Chiral 6-state clock chain, with J₁, J₂, D₁ and D₂

An infinite chain has angles φ that are multiples of 60°. The energy is the sum over i of w = J₁·2cos(φᵢ − φᵢ₋₁) + J₂·2cos(φᵢ − φᵢ₋₂) + D₁·2cos(φᵢ − φᵢ₋₁ − 60°) + D₂·2cos(φᵢ − φᵢ₋₂ − 60°). Bound the least energy per site, E₀, over all sequences, for (J₁, J₂, D₁, D₂) = (−1, −2, 1, 2), (7, 1, 5, 6) and (−6, 1, 1, −5).

Only the turns φᵢ − φᵢ₋₁ matter. Write each as a digit, in units of 60°. A sequence is a walk v → v′ on 6 states, the last symbol, and w(x) is the cost of appending x. For any function u, u(v′) − u(v) telescopes, so E₀ ≥ min [w + u(v′) − u(v)] over all steps. Any cycle's mean cost is an upper bound, and the best u reaches the minimum mean cycle.

For (−1, −2, 1, 2), no step is cheaper than appending 5 to 0, so E₀ ≥ −1 − 2 − 1 − 2 = −6. Let fₖ(v) = min [w + fₖ₋₁(v′)], with f₀ = 0, be the least cost of k steps from v.

v | w(0) | w(1) | w(2) | w(3) | w(4) | w(5) | f₁ | f₂ | f₃ | f₄
0 | −3 | 3 | 6 | 3 | −3 | −6 | −6 | −11 | −17 | −22
1 | 1 | 5 | 4 | −1 | −5 | −4 | −5 | −9 | −15 | −20
2 | 3 | 3 | 0 | −3 | −3 | 0 | −3 | −6 | −12 | −17
3 | 1 | −1 | −2 | −1 | 1 | 2 | −2 | −6 | −10 | −16
4 | −3 | −3 | 0 | 3 | 3 | 0 | −3 | −9 | −14 | −20
5 | −5 | −1 | 4 | 5 | 1 | −4 | −5 | −11 | −16 | −22

Cutting the walk into free pieces of k steps gives E₀ ≥ min fₖ/k = −6, −11/2, −17/3, −11/2. Karp's algorithm finds the cycle (05), which gives E₀ ≤ −11/2, leaving gaps of 4.8%, 0, 1.6%, 0. Gaps are relative to the full range of the energy per site, from the minimum to the maximum mean cycle, 21/2. Take u = min [fₖ + (11/2)k] over k = 0 to 4. Then no excess Δ = w + u(v′) − u(v) + 11/2 is negative:

v | u | Δ(0) | Δ(1) | Δ(2) | Δ(3) | Δ(4) | Δ(5)
0 | −1/2 | 5/2 | 9 | 12 | 9 | 3 | 0
1 | 0 | 6 | 21/2 | 19/2 | 9/2 | 1/2 | 3/2
2 | 0 | 8 | 17/2 | 11/2 | 5/2 | 5/2 | 11/2
3 | 0 | 6 | 9/2 | 7/2 | 9/2 | 13/2 | 15/2
4 | 0 | 2 | 5/2 | 11/2 | 17/2 | 17/2 | 11/2
5 | 0 | 0 | 9/2 | 19/2 | 21/2 | 13/2 | 3/2

Δ vanishes along 5 → 0 → 5, which repeats (05), so E₀ = (3J₁ + 2J₂ − 2D₂)/2 = −11/2. No other cycle ties. A cheapest fault, …(05) 5 (05)…, pays 3/2 on 5 → 5. Now vary D₁ alone. As E₀ is concave, certificates at the crossings and limits (not shown) prove the whole table.

a ground state | E₀ | range
(1) | 3 + 2D₁ | D₁ ≤ −7
(0) | D₁ − 4 | −7 ≤ D₁ ≤ −3/2
(05) | −11/2 | −3/2 ≤ D₁ ≤ 5/2
(5) | −3 − D₁ | 5/2 ≤ D₁ ≤ 8
(4) | 5 − 2D₁ | D₁ ≥ 8

For (7, 1, 5, 6), no step is cheaper than appending 3 to 1, so E₀ ≥ −14 − 1 − 5 − 12 = −32.

v | w(0) | w(1) | w(2) | w(3) | w(4) | w(5) | f₁ | f₂ | f₃ | f₄
0 | 27 | 30 | 3 | −27 | −30 | −3 | −30 | −42 | −61 | −73
1 | 32 | 22 | −10 | −32 | −22 | 10 | −32 | −43 | −63 | −78
2 | 24 | 9 | −15 | −24 | −9 | 15 | −24 | −39 | −55 | −70
3 | 11 | 4 | −7 | −11 | −4 | 7 | −11 | −31 | −46 | −62
4 | 6 | 12 | 6 | −6 | −12 | −6 | −12 | −31 | −43 | −62
5 | 14 | 25 | 11 | −14 | −25 | −11 | −25 | −37 | −56 | −68

So E₀ ≥ min fₖ/k = −32, −43/2, −21, −39/2. Karp's algorithm finds the cycle (23), which gives E₀ ≤ −31/2, leaving gaps of 35%, 13%, 12%, 8.6%. Gaps are relative to the full range, 93/2. Take u = min [fₖ + (31/2)k] over k = 0 to 4. Then no excess Δ = w + u(v′) − u(v) + 31/2 is negative:

v | u | Δ(0) | Δ(1) | Δ(2) | Δ(3) | Δ(4) | Δ(5)
0 | −29/2 | 85/2 | 87/2 | 49/2 | 3 | 0 | 35/2
1 | −33/2 | 99/2 | 75/2 | 27/2 | 0 | 10 | 65/2
2 | −17/2 | 67/2 | 33/2 | 1/2 | 0 | 15 | 59/2
3 | 0 | 12 | 3 | 0 | 9/2 | 23/2 | 13
4 | 0 | 7 | 11 | 13 | 19/2 | 7/2 | 0
5 | −19/2 | 49/2 | 67/2 | 55/2 | 11 | 0 | 9/2

Δ vanishes along 3 → 2 → 3, which repeats (23), so E₀ = (2J₂ − 3J₁ − 2D₂)/2 = −31/2. The only other such cycle, (45), shares no state with it, so there is no residual entropy. Now vary D₁ alone.

a ground state | E₀ | range
(1) | 12 + 2D₁ | D₁ ≤ −40
(12) | (3D₁ − 16)/2 | −40 ≤ D₁ ≤ −24
(2) | D₁ − 20 | −24 ≤ D₁ ≤ 9/2
(23) | −31/2 | 9/2 ≤ D₁ ≤ 5
(45) | (−16 − 3D₁)/2 | 5 ≤ D₁ ≤ 12
(4) | −2 − 2D₁ | D₁ ≥ 12

For (−6, 1, 1, −5), no step is cheaper than appending 0 to 1, so E₀ ≥ −12 + 1 + 1 − 10 = −20.

v | w(0) | w(1) | w(2) | w(3) | w(4) | w(5) | f₁ | f₂ | f₃ | f₄
0 | −14 | −13 | 1 | 14 | 13 | −1 | −14 | −33 | −47 | −66
1 | −20 | −10 | 10 | 20 | 10 | −10 | −20 | −34 | −53 | −67
2 | −17 | −1 | 16 | 17 | 1 | −16 | −17 | −31 | −50 | −64
3 | −8 | 5 | 13 | 8 | −5 | −13 | −13 | −22 | −41 | −55
4 | −2 | 2 | 4 | 2 | −2 | −4 | −4 | −18 | −35 | −51
5 | −5 | −7 | −2 | 5 | 7 | 2 | −7 | −27 | −41 | −60

So E₀ ≥ min fₖ/k = −20, −17, −53/3, −67/4. Karp's algorithm finds the cycle (01), which gives E₀ ≤ −33/2, leaving gaps of 11%, 1.5%, 3.6%, 0.77%. Gaps are relative to the full range, 65/2. Take u = min [fₖ + (33/2)k] over k = 0 to 4. Then no excess Δ = w + u(v′) − u(v) + 33/2 is negative:

v | u | Δ(0) | Δ(1) | Δ(2) | Δ(3) | Δ(4) | Δ(5)
0 | 0 | 5/2 | 0 | 17 | 61/2 | 59/2 | 31/2
1 | −7/2 | 0 | 13/2 | 59/2 | 40 | 30 | 10
2 | −1/2 | 0 | 25/2 | 65/2 | 34 | 18 | 1
3 | 0 | 17/2 | 18 | 29 | 49/2 | 23/2 | 7/2
4 | 0 | 29/2 | 15 | 20 | 37/2 | 29/2 | 25/2
5 | 0 | 23/2 | 6 | 14 | 43/2 | 47/2 | 37/2

Δ vanishes along 1 → 0 → 1, which repeats (01), so E₀ = (3J₁ + 2J₂ + 3D₁ + 4D₂)/2 = −33/2. No other cycle ties. A cheapest fault, …(01) 001 (01)…, pays 5/2 on 0 → 0. Now vary J₂ alone.

a ground state | E₀ | range
(0) | 2J₂ − 16 | J₂ ≤ −3/2
(01) | (2J₂ − 35)/2 | −3/2 ≤ J₂ ≤ 17/4
(1) | −9 − J₂ | 17/4 ≤ J₂ ≤ 25/2
(45) | (7 − 4J₂)/2 | J₂ ≥ 25/2